Lower bounds from spin-reflection positivity for a star with 6 arms in the attractive Hubbard model

The seven sites have one orbital each, and the six bonds are 1–2, 1–3, 1–4, 1–5, 1–6 and 1–7. The Hamiltonian is H = −t Σ hᵢⱼ + U Σ nᵢ↑nᵢ↓, where hᵢⱼ = Σσ (c†ᵢσ cⱼσ + h.c.) hops along a bond. Here t = 1 and U = −3, so energies are in units of t.

E(N) is the lowest energy of this finite lattice model with N electrons. We certify E(6) and its even neighbours.

Bounds are rounded outwards (lower ones down, upper ones up), unless marked ≈. Differences and percentages come from the printed numbers.

Every multiplet of 6 electrons has a state with three of each spin. Its amplitudes form a 35×35 matrix W, indexed by the up and down occupations a and b. H acts as L(W) = TW + WT + D∘W, where T is the one-body operator for three spinless fermions, ∘ multiplies entries and D(a, b) = −3a·b. So D is minus a Gram matrix.

Replacing a Hermitian W by |W| can't raise that term and changes no other, so some lowest state has W₀ ⪰ 0 (Lieb). If W ≻ 0 and L(W) ⪰ eW, then E(6) tr(W₀W) = tr(W₀L(W)) ≥ e tr(W₀W). This matrix form of Barta's bound needs only 35×35 factorizations for 1,225 amplitudes. The one-electron levels are ±2.449 and 0 (five times). W = 1 has L(W) = 2T − 9, so the lowest three give e ≈ 2×(−2.449) − 9 = −13.898. The best determinant found gives −11.51024 and a converged Lanczos vector −12.12043. Errors below are measured from the latter, as shares of the correlation energy between the two, 0.61019.

The matrix exp(−βT) is a number-projected BCS state, and multiplying its entries by exp(−gD), a Gutzwiller factor, keeps it positive. With tr W² = 1 and δ = 10⁻⁷ added to the diagonal, the largest e and the Rayleigh quotient bracket E(6) (a dash is below −100):

β | g = 0 | g = 0.05 | g = 0.1 | g = 0.2 | g = 0.3
0.3 | [−12.58, −11.65] | [−12.69, −11.46] | [−12.80, −11.26] | [−13.00, −10.8] | [−13.2, −10.4]
0.5 | [−16.4, −12.038] | [−12.34, −11.98] | [−12.45, −11.86] | [−12.67, −11.48] | [−12.88, −11.0]
0.7 | [−36, −12.055] | [−15.2, −12.101] | [−12.26, −12.071] | [−12.47, −11.81] | [−12.70, −11.39]
1.5 | [–, −11.83] | [−23, −11.98] | [−15.6, −12.076] | [−12.23, −12.049] | [−12.45, −11.76]
3 | [–, −11.77] | [−28, −11.93] | [−17.6, −12.044] | [−12.64, −12.055] | [−12.42, −11.80]
10 | [–, −11.77] | [−28, −11.93] | [−17.6, −12.043] | [−12.65, −12.055] | [−12.42, −11.80]

The best lower bound here, at β = 1.5 and g = 0.2, errs by 18%, and the best upper bound, at β = 0.7 and g = 0.05, by 3.2%. The latter state's own lower bound is worse than that of W = 1.

After 4 Lanczos steps, W's eigenvalues begin 0.306, 0.306, 0.306, 0.306 and 0.306. With δ = 10⁻⁷ it proves −12.12044 ≤ E(6) ≤ −12.12043, in <0.01 s. Other sectors go the same way.

N | size of W | free electrons | E(N) ≥ | E(N) ≤ | E(N) − E(N − 2)
2 | 7 | −4.898 | −6.1205 | −6.1204 | –
4 | 21 | −4.898 | −9.1205 | −9.1204 | [−3.0001, −2.9999]
6 | 35 | −4.898 | −12.1205 | −12.1204 | [−3.0001, −2.9999]
8 | 35 | −4.898 | −15.1205 | −15.1204 | [−3.0001, −2.9999]
10 | 21 | −4.898 | −18.1205 | −18.1204 | [−3.0001, −2.9999]

So at N = 6 the next pair costs −0.0002 to 0.0002 more than the last, against 0.000 for free electrons.